Density-matrix bounds for OF as its bond stretches, (9e, 8o)

The bond length is set to r = 1.1, 1.32, 1.6, 1.9, 2.2, 2.6 and 3.3 Å. At each point H is the Coulomb Hamiltonian of 9 electrons in the 8 natural orbitals of a ²B₁ CASSCF/def2-SVP solution, with 4 inner orbitals (4 a₁) kept full. This finite model is defined by its integrals in double precision, and its lower bounds say nothing about the continuum.

Orbitals at 1.32 Å (C2v labels; main atomic weights; outer means beyond the valence shells):
1 (b₂): π; O 2p 87%, F 2p 13%
2 (b₂): π*; F 2p 87%, O 2p 13%
3 (b₁): F 2pπ
4 (a₁): σ; F 2p 58%, O 2p 41%
5 (b₁): O 2pπ
6 (a₁): σ*; O 2p 51%, F 2p 35%
7 (a₁), 8 (a₂): outer F dδ

E(r) is H's lowest doublet eigenvalue, in millihartree (mEh) from −173.967 hartree. The correlation energy will mean its depth below Φ, the high-spin determinant of these orbitals with most weight in that state. How do the lower bounds hold up along this path, and what do they prove about its shape?

Energy bounds are rounded outwards (lower ones down, upper ones up). The gaps and percentages that follow come from the printed numbers.

⟨H⟩ is linear in the one- and two-electron density matrices (the moments), so its minimum under conditions that every state obeys is a lower bound, here certified in interval arithmetic. The minimizing moments are called the optimum. With annihilators a, occupations n = a†a and their total N, ⟨B†B⟩ ≥ 0 for any linear combination B of monomials aa (D), a†a† (Q) or a†a (G). For aaa (T1) or a†aa (T2), the three-electron terms cancel in ⟨B†B + BB†⟩ ≥ 0. With S_z = S = 1/2, the sum rules are ⟨X(N↑ − 5)⟩ = ⟨X(N↓ − 4)⟩ = ⟨XS₊⟩ = 0 for X = 1 or a†a.

Full CI gives the trial state Ψ (²B₁), which is numerically exact, so the gaps below are the lower bounds' own slack.
r | natural occupations | weight of Φ | correlation energy | E ≤
1.1 Å | 2.00 2.00 1.99 1.98 1.01 0.03 0.00 0.00 | 0.98 | 61.2 | −1.620
1.32 Å | 2.00 2.00 1.98 1.94 1.01 0.07 0.00 0.00 | 0.96 | 81.8 | −81.937
1.6 Å | 2.00 2.00 1.98 1.80 1.01 0.21 0.00 0.00 | 0.88 | 119 | −71.783
1.9 Å | 2.00 2.00 1.99 1.53 1.00 0.47 0.00 0.00 | 0.72 | 182 | −54.179
2.2 Å | 2.00 2.00 2.00 1.29 1.00 0.72 0.00 0.00 | 0.55 | 252 | −48.213
2.6 Å | 2.00 2.00 2.00 1.12 1.00 0.88 0.00 0.00 | 0.44 | 322 | −46.351
3.3 Å | 2.00 2.00 2.00 1.03 1.00 0.97 0.00 0.00 | 0.39 | 386 | −45.827
At 2.2 Å, 2.6 Å and 3.3 Å, Φ is a poor reference. It may lie well above the Hartree–Fock determinant, which would make the relative gaps there look smaller.

Lower bounds, with each gap as a share of the correlation energy:
r | DQ | DQG | DQG+T1 | DQG+T1+T2
1.1 Å | −147.7 (239%) | −6.42 (7.8%) | −3.532 (3.1%) | −1.651 (0.051%)
1.32 Å | −245.0 (199%) | −86.87 (6.0%) | −84.26 (2.8%) | −81.977 (0.049%)
1.6 Å | −292 (185%) | −76.62 (4.1%) | −74.05 (1.9%) | −71.822 (0.033%)
1.9 Å | −397 (188%) | −57.64 (1.9%) | −55.889 (0.94%) | −54.218 (0.021%)
2.2 Å | −489 (175%) | −50.95 (1.1%) | −49.602 (0.55%) | −48.251 (0.015%)
2.6 Å | −576 (164%) | −48.73 (0.74%) | −47.527 (0.37%) | −46.386 (0.011%)
3.3 Å | −675 (163%) | −48.10 (0.59%) | −46.922 (0.28%) | −45.860 (0.0085%)
mean seconds | 0.4 | 0.7 | 1.7 | 13

Next is the DQG optimum, uncertified. An eigenvalue is the least value of a condition's mean square over B with coefficients of norm 1 (– if above −10⁻⁵). At every point another doublet is so close that the optimum may resemble a mixture of states.
r | DQG gap | largest difference from Ψ's occupations | T1 eigenvalue | T2 eigenvalue | gap closed by T1
1.1 Å | 4.80 | 0.15 | −0.0025 | −0.0039 | 60%
1.32 Å | 4.933 | 0.13 | −0.0038 | −0.0058 | 53%
1.6 Å | 4.837 | 0.13 | −0.0057 | −0.012 | 53%
1.9 Å | 3.461 | 0.040 | −0.0059 | −0.011 | 51%
2.2 Å | 2.737 | 0.023 | −0.0046 | −0.0080 | 49%
2.6 Å | 2.379 | 0.020 | −0.0024 | −0.0044 | 51%
3.3 Å | 2.273 | 0.020 | −0.0021 | −0.0027 | 52%

At 1.32 Å, where the DQG gap is largest in mEh, Ψ has the leading weights |22221000⟩ 0.957, |22201200⟩ 0.024, |22112100⟩ 0.013 (digits are occupations of that point's natural orbitals, in order). The DQG optimum violates T2, for example on orbitals 4 [σ], 5 [O 2pπ] and 6 [σ*]. Take B₁ = a†₅↑a₆↓a₅↓ and B₂ = a†₆↑a₆↓a₄↓ (braces are anticommutators).
rounded mean of | Ψ | DQG
{B₁†, B₁} = (1−n₅↑)n₅↓n₆↓ + n₅↑(1−n₅↓)(1−n₆↓) = n₅↑ − n₅↑n₅↓ − n₅↑n₆↓ + n₅↓n₆↓ | 0.9591 | 0.8298
{B₂†, B₂} = n₄↓(1−n₆↑)n₆↓ + (1−n₄↓)n₆↑(1−n₆↓) | 0.0014 | −0.0002
{B₁†, B₂} = −[n₆↓ + (1−n₆↓)]a†₅↓a†₆↑a₅↑a₄↓ = −a†₅↓a†₆↑a₅↑a₄↓ | −0.0318 | −0.0285
The last column's −0.0002 for B₂ is already impossible, and the cross term makes it worse. For B = B₁ + 18B₂, ⟨B†B + BB†⟩ = 0.8298 − 324×0.0002 − 36×0.0285 = −0.2610, against 0.2679 in Ψ. Alone, this 2×2 block gives E ≥ −86.78, closing 1.8% of the gap.

That optimum also violates T1, for example on orbitals 1 [π], 2 [π*] and 7 [outer F dδ]. For B = a₇↓a₂↓a₁↓, {B†, B} = n₁↓n₂↓n₇↓ + (1−n₁↓)(1−n₂↓)(1−n₇↓) = 1 − n₁↓ − n₂↓ − n₇↓ + n₁↓n₂↓ + n₁↓n₇↓ + n₂↓n₇↓ has the mean 0.0003 in Ψ, but −0.0006 in that optimum. Alone, this inequality gains next to nothing.

At 3.3 Å, Ψ has the leading weights |22221000⟩ 0.388, |22201200⟩ 0.361, |22211100⟩ 0.249. The DQG optimum violates T1, for example on orbitals 1, 5 [O 2pπ]. For B = a₅↓a₅↑a₁↓, {B†, B} = n₁↓n₅↑n₅↓ + (1−n₁↓)(1−n₅↑)(1−n₅↓) = 1 − n₁↓ − n₅↑ − n₅↓ + n₁↓n₅↑ + n₁↓n₅↓ + n₅↑n₅↓ has the rounded mean 0.000 in Ψ, but −0.002 in that optimum. Alone, this inequality, the better of two tried, gives E ≥ −48.07, closing 1.3% of the gap.

One point's lower bound and another's upper bound enclose E(3.3 Å) − E(1.32 Å), which the trial energies put at 36.11.
conditions | at least | at most | width over that
DQG | −48.10 − (−81.937) = 33.837 | −45.827 − (−86.87) = 41.043 | 20%
DQG+T1 | −46.922 − (−81.937) = 35.015 | −45.827 − (−84.26) = 38.433 | 9.5%
DQG+T1+T2 | −45.860 − (−81.937) = 36.077 | −45.827 − (−81.977) = 36.15 | 0.20%
DQG proves that 1.32 Å is the lowest of these points in this orbital space, whereas DQ cannot rule out 1.1 Å, 1.6 Å, 1.9 Å, 2.2 Å, 2.6 Å or 3.3 Å.